Casimir bounds for a Heisenberg magnet in a field on a tree of five sites

Site i has spin sᵢ and spin vector Sᵢ (ħ = 1). Enclose the lowest eigenvalue E₀ of
  (a) H = S₁·S₂ + S₂·S₃ + 2S₂·S₄ + S₄·S₅ − 2Σᵢ Sᵢᶻ, with all spins 1/2
  (b) H = S₁·S₂ + S₂·S₃ + S₂·S₄ + S₄·S₅ − 4Σᵢ Sᵢᶻ, with spin 1/2 on sites 1 and 3; 5/2 on sites 2, 4 and 5

Bounds are rounded outwards (lower ones down, upper ones up). Percentages come from the rounded numbers as printed.

(a) Giving each term its own lowest eigenvalue, E₀ ≥ −35/4. Larger blocks can do better, and the addition of angular momenta solves some of them.

If the spins of two groups of sites add up to p ≥ q, the scalar product of their spin vectors is at least −q(p + 1). Two groups of sites whose spins add up to p and q have, at total spin S, a scalar product of at least [S(S+1) − p(p+1) − q(q+1)]/2. When a block's field μ equals one of its allowed values of S, S(S+1)/2 − μS is least there. Allowing single bonds to take shares of the field, write H as the sum of the left sides in
  −S₁ᶻ ≥ −1/2
  2(−S₃ᶻ) ≥ −1
  −S₅ᶻ ≥ −1/2
  S₁·S₂ − (S₁ + S₂)ᶻ ≥ (2 − 2·(3/4))/2 − 1 = −3/4
  S₂·S₃ ≥ −(1/2)·(3/2) = −3/4
  S₂·S₄ ≥ −3/4
  S₂·S₄ − (S₂ + S₄)ᶻ ≥ −3/4
  S₄·S₅ − (S₄ + S₅)ᶻ ≥ −3/4
The shared terms add up: −1 − 1 = −2 for S₁ᶻ, S₅ᶻ, S₂ᶻ, S₄ᶻ; 1 + 1 = 2 for S₂·S₄. So E₀ ≥ −23/4 = −5.75.

Allowing stars (a site with some of its neighbours), write H as the sum of the left sides in
  (1/3)(−S₁ᶻ) ≥ −1/6
  (1/3)(−S₃ᶻ) ≥ −1/6
  −S₅ᶻ ≥ −1/2
  (4/3)S₂·S₄ ≥ −(4/3)·(1/2)·(3/2) = −1
  (1/3)[S₂·S₄ − (S₂ + S₄)ᶻ] ≥ (1/3)[(2 − 2·(3/4))/2 − 1] = −1/4
  S₄·S₅ − (S₄ + S₅)ᶻ ≥ −3/4
  (2/3)[S₂·(S₁ + S₃) − (3/2)(S₁ + S₂ + S₃)ᶻ] ≥ (2/3)[(15/4 − 3/4 − 2)/2 − 9/4] = −7/6
  (1/3)[S₂·(S₁ + S₃ + S₄) − 2(S₁ + S₂ + S₃ + S₄)ᶻ] ≥ (1/3)[(6 − 3/4 − 15/4)/2 − 4] = −13/12
Here −1/3 − (2/3)·(3/2) − (1/3)·2 = −2 for S₁ᶻ, S₃ᶻ, S₂ᶻ; −1 − 1 = −2 for S₅ᶻ; 4/3 + 1/3 + 1/3 = 2 for S₂·S₄; −1/3 − 1 − (1/3)·2 = −2 for S₄ᶻ; 2/3 + 1/3 = 1 for S₁·S₂, S₂·S₃. So E₀ ≥ −61/12 ≥ −5.0834.

For an upper bound, take the state with
  the singlet S₂·S₄ = −3/4
  S₁ᶻ = S₃ᶻ = S₅ᶻ = 1/2
A bond between separate factors of the state gives ⟨Sᵢᶻ⟩⟨Sⱼᶻ⟩. This gives ⟨H⟩ = 2·(−3/4) − 2·(3/2) = −9/2 = −4.5.

Hence −5.0834 ≤ E₀ ≤ −4.5, a gap of 13% of the trial energy's depth below the spectrum's mean (at 0). Numerically (uncertified) E₀ ≈ −4.6976, so the lower bound has 66% of the slack.

(b) Term by term, E₀ ≥ −55.

Allowing single bonds to take shares of the field, write H as the sum of the left sides in
  −S₁ᶻ ≥ −1/2
  4(−S₃ᶻ) ≥ −2
  −S₅ᶻ ≥ −5/2
  S₁·S₂ − 3(S₁ + S₂)ᶻ ≥ (12 − 3/4 − 35/4)/2 − 9 = −31/4
  S₂·S₃ ≥ −(1/2)·(7/2) = −7/4
  S₂·S₄ − (S₂ + S₄)ᶻ ≥ (2 − 2·(35/4))/2 − 1 = −35/4
  S₄·S₅ − 3(S₄ + S₅)ᶻ ≥ (12 − 2·(35/4))/2 − 9 = −47/4
Here −1 − 1·3 = −4 for S₁ᶻ, S₅ᶻ, S₄ᶻ; −1·3 − 1 = −4 for S₂ᶻ. So E₀ ≥ −35.

Allowing stars, write H as the sum of the left sides in
  (7/4)(−S₁ᶻ) ≥ −7/8
  (7/4)(−S₃ᶻ) ≥ −7/8
  −S₅ᶻ ≥ −5/2
  (1/4)[S₄·S₅ − 2(S₄ + S₅)ᶻ] ≥ (1/4)[(6 − 2·(35/4))/2 − 4] = −39/16
  (1/4)[S₄·S₅ − 3(S₄ + S₅)ᶻ] ≥ (1/4)[(12 − 2·(35/4))/2 − 9] = −47/16
  (1/2)[S₂·(S₁ + S₃) − (5/2)(S₁ + S₂ + S₃)ᶻ] ≥ (1/2)[(35/4 − 35/4 − 2)/2 − 25/4] = −29/8
  (1/2)[S₂·(S₁ + S₃ + S₄) − 2(S₁ + S₂ + S₃ + S₄)ᶻ] ≥ (1/2)[(6 − 35/4 − 63/4)/2 − 4] = −53/8
  (1/2)[S₄·(S₂ + S₅) − (7/2)(S₂ + S₄ + S₅)ᶻ] ≥ (1/2)[(63/4 − 35/4 − 30)/2 − 49/4] = −95/8
Here −7/4 − (1/2)·(5/2) − (1/2)·2 = −4 for S₁ᶻ, S₃ᶻ; −1 − (1/4)·2 − (1/4)·3 − (1/2)·(7/2) = −4 for S₅ᶻ; 1/4 + 1/4 + 1/2 = 1 for S₄·S₅; −(1/4)·2 − (1/4)·3 − (1/2)·2 − (1/2)·(7/2) = −4 for S₄ᶻ; 1/2 + 1/2 = 1 for S₁·S₂, S₂·S₃, S₂·S₄; −(1/2)·(5/2) − (1/2)·2 − (1/2)·(7/2) = −4 for S₂ᶻ. So E₀ ≥ −127/4 = −31.75.

For an upper bound, take the state with
  S₂ + S₅ (spin 5) and S₄ coupled to spin 7/2 up, with scalar product −23/2 and ⟨S₂ᶻ⟩ = ⟨S₅ᶻ⟩ = 37/18, ⟨S₄ᶻ⟩ = −11/18
  S₁ᶻ = S₃ᶻ = 1/2
In a group of sites at its largest spin p, Sᵢ acts as sᵢ/p times the group's spin, and an inner bond gives sᵢsⱼ. The moments follow from a rule: if spins p and q are coupled to total spin S with Sᶻ = S, the first has the mean z component [S(S+1) + p(p+1) − q(q+1)]/(2S + 2). This gives ⟨H⟩ = (1/2)·(37/18) + (37/18)·(1/2) − 23/4 − 23/4 − 4·(9/2) = −247/9 ≤ −27.4444.

Hence −31.75 ≤ E₀ ≤ −27.4444, a gap of 16% of the trial energy's depth below the spectrum's mean (at 0). Numerically E₀ ≈ −28.1318, so the lower bound has 84% of the slack.